Replacing the long-range repulsion in a C₁₂H₁₀ hydrocarbon with one square and one hexagon by a short-range lower bound

The molecule is C₁₂H₁₀, with the SMILES C=Cc1cc2c(cc1C=C)C=C2. Its 12 carbons, numbered in that order, have one π orbital each, and the 13 bonds are 1–2–…–10, 11–12, 3–8, 5–12 and 6–11. The Hamiltonian is H = −Σ tᵢⱼhᵢⱼ + U Σ nᵢ↑nᵢ↓ + Σ Vᵢⱼ(nᵢ − 1)(nⱼ − 1), where hᵢⱼ = Σσ (c†ᵢσ cⱼσ + h.c.) hops along a bond. The hopping tᵢⱼ is 2.6 eV on 1–2 and 9–10, 2.2 eV on 2–3 and 8–9, and 2.4 eV on the other bonds, with U = 11.26 eV. The geometry is idealized as flat, with bonds of 1.4 Å, regular rings, radial bonds from the rings and 120° angles in the chains; 1–2–3–8 and 3–8–9–10 are trans. The last sum has each pair of atoms once. At r Å apart, Vᵢⱼ is Ohno's form U/√(1 + (Ur/14.4)²) rounded to 0.01 eV, which at the shortest distances gives 7.59 eV at 1.40 Å, 6.11 eV at 1.98 Å and 5.25 eV at 2.425 Å.

E₀ is the lowest energy of this finite Pariser–Parr–Pople model with 12 π electrons. How much of the repulsion can a short-range model keep, while staying below it as an operator?

Bounds are rounded outwards (lower ones down, upper ones up), and the uniform repulsion W is rounded down. Errors come from the printed numbers.

Up to one-body terms the repulsion is ½Σᵢⱼ Vᵢⱼnᵢnⱼ, with Vᵢᵢ = U. Its rows for inequivalent atoms are:
atom 1: 11.26, 7.59, 5.25, 4.68, 3.28, 2.77, 2.87, 3.67, 3.28, 2.51, 2.30, 2.57
atom 2: 7.59, 11.26, 7.59, 5.25, 3.67, 3.28, 3.67, 5.25, 4.68, 3.28, 2.57, 2.75
atom 3: 5.25, 7.59, 11.26, 7.59, 5.25, 4.68, 5.25, 7.59, 5.25, 3.67, 3.37, 3.57
atom 4: 4.68, 5.25, 7.59, 11.26, 7.59, 5.25, 4.68, 5.25, 3.67, 2.87, 4.01, 4.81
atom 5: 3.28, 3.67, 5.25, 7.59, 11.26, 7.59, 5.25, 4.68, 3.28, 2.77, 6.11, 7.59
atom 11: 2.30, 2.57, 3.37, 4.01, 6.11, 7.59, 4.81, 3.57, 2.75, 2.57, 11.26, 7.59

Put xᵢ = nᵢ − 1, so that Σxᵢ = 0; all eigenvalues below are on such neutral vectors. If V − W is positive semidefinite on them, dropping ½x·(V − W)x can only lower the energy. This is Onsager's argument, and it leaves the repulsion W and a one-body potential. The simpler model's ground state, tried in the full H, also gives an upper bound. A uniform on-site W can be as large as V's least eigenvalue, 1.580 eV, whose charge pattern is (0.08, −0.19, 0.41, −0.32, 0.39, −0.39, 0.32, −0.41, 0.19, −0.08, 0.19, −0.19). With W = 1.58 eV, the dropped term's mean in H's numerical ground state is spread over V's eigenvectors as follows.

eigenvalue v | ⟨x²⟩ along it | ½(v − 1.58)⟨x²⟩
1.580 | 0.8345 | 0.000
2.028 | 0.5837 | 0.131
2.436 | 0.5860 | 0.251
3.342 | 0.4833 | 0.426
3.378 | 0.6002 | 0.540
4.153 | 0.5190 | 0.668
5.391 | 0.3065 | 0.584
7.351 | 0.2001 | 0.577
9.173 | 0.1283 | 0.487
14.430 | 0.0887 | 0.570
19.039 | 0.0761 | 0.664

A small semidefinite program then chooses, for each of three ranges, a W that is positive semidefinite on neutral vectors and makes that mean nearly least, and V − W ⪰ 0 is checked exactly after rounding. The table has one entry of each symmetry class where some W isn't 0.

atom or pair | V | W on-site | W up to one bond | W up to two bonds
1 | 11.26 | 4.31 | 5.90 | 6.54
2 | 11.26 | 1.38 | 4.06 | 5.28
3 | 11.26 | 0.97 | 3.48 | 5.50
4 | 11.26 | 2.41 | 4.55 | 5.07
5 | 11.26 | 0.67 | 4.30 | 6.42
11 | 11.26 | 2.59 | 4.49 | 7.56
1–2 | 7.59 | 0 | 1.65 | 2.63
2–3 | 7.59 | 0 | 0.92 | 2.43
3–4 | 7.59 | 0 | 1.19 | 2.01
3–8 | 7.59 | 0 | 0.96 | 2.17
4–5 | 7.59 | 0 | 1.70 | 2.34
5–6 | 7.59 | 0 | 1.09 | 2.88
5–12 | 7.59 | 0 | 1.25 | 3.78
11–12 | 7.59 | 0 | 1.32 | 4.05
1–3 | 5.25 | 0 | 0 | 0.89
2–4 | 5.25 | 0 | 0 | 0.20
2–8 | 5.25 | 0 | 0 | 0.59
3–5 | 5.25 | 0 | 0 | 0.41
3–7 | 5.25 | 0 | 0 | 0.26
4–6 | 5.25 | 0 | 0 | 0.42
4–12 | 4.81 | 0 | 0 | 0.55
5–11 | 6.11 | 0 | 0 | 2.37

Each interacting model's energy is certified by Barta's inequality in Lieb's cone of spin-reflection-positive states, in about 15 s. The best determinant found, which breaks spin symmetry with |n↑ − n↓| up to 0.53, gives −25.001 eV, which is 1.813 eV above the last row's upper bound. Errors are measured from that bound, as shares of this correlation energy.

W | largest eigenvalue of V − W | dropped term's mean in H's state | Σ⟨nᵢ↑nᵢ↓⟩ in the simpler model | E₀ ≥ | E₀ ≤ | lower bound's error
none (Hartree) | 19.04 | 8.378 | 3.00 | −37.096 | −24.539 | 567%
uniform on-site | 17.46 | 4.898 | 2.66 | −32.622 | −25.594 | 320%
on-site | 17.12 | 4.024 | 2.53 | −31.556 | −25.837 | 262%
up to one bond | 12.31 | 1.663 | 2.36 | −28.649 | −26.607 | 101%
up to two bonds | 5.47 | 0.817 | 2.27 | −27.676 | −26.764 | 48%
all of V | 0.00 | 0.000 | 2.20 | −26.815 | −26.814 | –

Cutting V off in the fluctuations x, while keeping the one-body potential, isn't safe. Taking U alone or U and the bonds' Vᵢⱼ as W leaves least eigenvalues of −9.68 and −10.99 eV in V − W, and gives energies of about −15.658 and −42.422 eV, the first of which is above E₀.